Relaxation rate of a facilitated spin chain with a softened constraint

In equilibrium the sites of an infinite chain independently hold 0 or 1, with probabilities 1/5 and 4/5. Site i is redrawn at rate 1 if at least one of the sets {i + 3}, {i − 1, i + 1} and {i − 1, i + 2} holds only 1's, and at rate 1/10 otherwise. Bound the generator's gap Δ.

All bounds are rounded outwards (lower ones down, upper ones up). The percentage width comes from the printed bounds, as does the percentage after “at least”, which is rounded down.

Minus the generator is H = Σhᵢ, where hᵢ = g(1 − average over site i), and the rate g depends on the context, which is written with a dot for that site. Comparison with independent sites gives Δ ≥ 1/10.

On 2 free sites (in parentheses) between fixed ones, the nonzero blocks of H are
0(00,01,10,11)000: [[8,−4,−4,0], [−1,5,0,−4], [−1,0,5,−4], [0,−1,−1,2]]/50, eigenvalues 0, 1/10 (×2), 1/5
0(00,01,10,11)001 (and 1 more with this spectrum): [[44,−40,−4,0], [−10,14,0,−4], [−1,0,41,−40], [0,−1,−10,11]]/50, eigenvalues 0, 1/10, 1, 11/10
0(00,01,10,11)010 (and 5 more with this spectrum): [[44,−4,−40,0], [−1,41,0,−40], [−10,0,50,−40], [0,−10,−10,20]]/50, characteristic polynomial x(x − 1)(50x² − 105x + 46), eigenvalues 0, (21 − √73)/20, 1, (21 + √73)/20
0(00,01,10,11)011 (and 4 more with this spectrum): [[8,−4,−4,0], [−1,5,0,−4], [−1,0,5,−4], [0,−1,−1,2]]/5, eigenvalues 0, 1 (×2), 2
0(00,01,10,11)100 (and 1 more with this spectrum): [[8,−4,−4,0], [−1,5,0,−4], [−1,0,41,−40], [0,−1,−10,11]]/50, characteristic polynomial x(10x − 1)(500x² − 600x + 91), eigenvalues 0, 1/10, (30 − √445)/50, (30 + √445)/50

On 3 free sites, the slowest blocks of H are
0(000,001,010,011,100,101,110,111)000: [[12,−4,−4,0,−4,0,0,0], [−1,9,0,−4,0,−4,0,0], [−1,0,9,−4,0,0,−4,0], [0,−1,−1,6,0,0,0,−4], [−1,0,0,0,9,−4,−4,0], [0,−1,0,0,−1,42,0,−40], [0,0,−1,0,−1,0,6,−4], [0,0,0,−1,0,−10,−1,12]]/50, characteristic polynomial x(10x − 1)²(5x − 1)²(6250x³ − 9375x² + 3275x − 312), eigenvalues 0, 1/10 (×2), 0.163, 1/5 (×2), 0.293, …
0(000,001,010,011,100,101,110,111)001: [[48,−40,−4,0,−4,0,0,0], [−10,18,0,−4,0,−4,0,0], [−1,0,45,−40,0,0,−4,0], [0,−1,−10,15,0,0,0,−4], [−1,0,0,0,45,−40,−4,0], [0,−1,0,0,−10,51,0,−40], [0,0,−1,0,−1,0,42,−40], [0,0,0,−1,0,−10,−10,21]]/50, eigenvalues 0, 1/10, 0.177, 0.645, 1, …

Upper bounds. A test function Σₓe^(ikx)uₓ gives Δ ≤ f/S, its Dirichlet form over its variance, per site. Below, [w] is 1 where the string w occurs and 0 elsewhere. For u = [0] at k = 0, f sums probability × rate × |change|² over one direction of each move that contributes: (1→0)000 4/625 × 1/50 × 1; (1→0)001 16/625 × 1/5 × 1; 0(1→0)010 16/3125 × 1/50 × 1; 0(1→0)011 64/3125 × 1/5 × 1; 0(1→0)100 16/3125 × 1/50 × 1; 0(1→0)101 64/3125 × 1/5 × 1; 0(1→0)110 64/3125 × 1/50 × 1; 0(1→0)111 256/3125 × 1/5 × 1; 1(1→0)01 64/625 × 1/5 × 1; 1(1→0)1 64/125 × 1/5 × 1. S is the Fourier sum of the covariances at all distances, and both come from unrounded values. The best few distinct bounds from each length of string, with k the best multiple of π/2 or π/3 for each u:
u | mean | covariance at distance 0, 1, … | k | S | f | Δ ≤
[0] | 1/5 | 4/25 | 0 | 4/25 | 0.1533 | 0.959
[01] | 4/25 | 84/625, −16/625 | π | 116/625 | 0.192 | 1.04
[11] | 16/25 | 144/625, 64/625 | 0 | 272/625 | 0.455 | 1.05
[101] | 16/125 | 0.112, −256/15625, 64/15625 | π | 0.153 | 0.155 | 1.02
[111] | 64/125 | 0.250, 0.147, 0.0655 | 0 | 2112/3125 | 0.762 | 1.13
[1111] | 256/625 | 0.242, 0.160, 0.0944, 0.0419 | 0 | 0.834 | 1.01 | 1.22
[11111] | 1024/3125 | 0.220, 0.155, 0.102, 0.0604, … | 0 | 0.909 | 1.19 | 1.31
[111111] | 0.262 | 0.193, 0.141, 0.0991, 0.0655, … | 0 | 0.9162 | 1.283 | 1.41
Optimizing u on 2, 3, 7, 9 sites (2, 4, 64, 256 parameters, 0.4 s) gives Δ ≤ 0.951, 0.950, 0.896, 0.895 at k = 0.

Lower bounds. Let εₘ be the least nonzero level of m consecutive terms with the worst fixed boundary. Terms more than 3 apart commute, so their products are ≥ 0, and ‖h‖ ≤ 1. Squaring the block and adding its translates, as Knabe did, then gives Δ ≥ (mεₘ − 3²)/(m − 3), which no length below makes positive. More flexibly, a semidefinite program makes Σᵢⱼhᵢhⱼ/(m − |i − j|) − γΣhᵢ/m + Y⊗1 − 1⊗Y ≥ 0 on the block, where Y acts on the excited states of m − 1 terms, within each class of strings that they connect. Over all translates Y cancels and only distant products are missing, so H² ≥ γH and Δ ≥ γ.
m | largest matrix | εₘ ≥ | that boundary | unknowns in Y | γ | seconds
4 | 16 | 1/10 | 0…000 | 448 | 0.513 | 0.2
5 | 32 | 1/10 | 0…000 | 1920 | 0.671 | 3
6 | 64 | 1/10 | 0…000 | 7936 | 0.827 | 94
7 | 128 | 0.099999 | 0…000 | – | not run | 0.2
8 | 256 | 0.099999 | 0…000 | – | not run | 0.7

What mattered at m = 5. Each version of that inequality is limited by a worst block state (uncertified), whose products at distance 0, 1, … add up to about the best γ, in units of its energy. With Y = 0 it has ≈0, ≈0, ≈0, ≈0, 100% of its energy on successive terms (averaged over degenerate states), whereas Y forces equal shares.
version | % of its energy in the leading contexts | products by distance | γ
Y = 0 | 1·000: 80, 0·000: 20 | 0.1000, ≈0, ≈0, ≈0, ≈0 | 0.0999
no products beyond distance 3 | 0·000: 82, 0·001: 7, 1·010: 3, 0·100: 2, the rest: 6 | 0.222, 0.097, 0.135, 0.067 | 0.521
full | 0·000: 84, 0·001: 7, 1·010: 2, 1·000: 2, the rest: 5 | 0.205, 0.111, 0.131, 0.084, 0.141 | 0.671

So 0.827 ≤ Δ ≤ 0.895, a width of 7.6% of the upper bound. The level ε₈ ≤ 0.100001, with ≈0, ≈0, ≈0, ≈0, ≈0, ≈0, ≈0, 100% of its energy on successive terms (averaged over its degenerate states), lies at least 87% below Δ: the ends put it inside the bulk gap.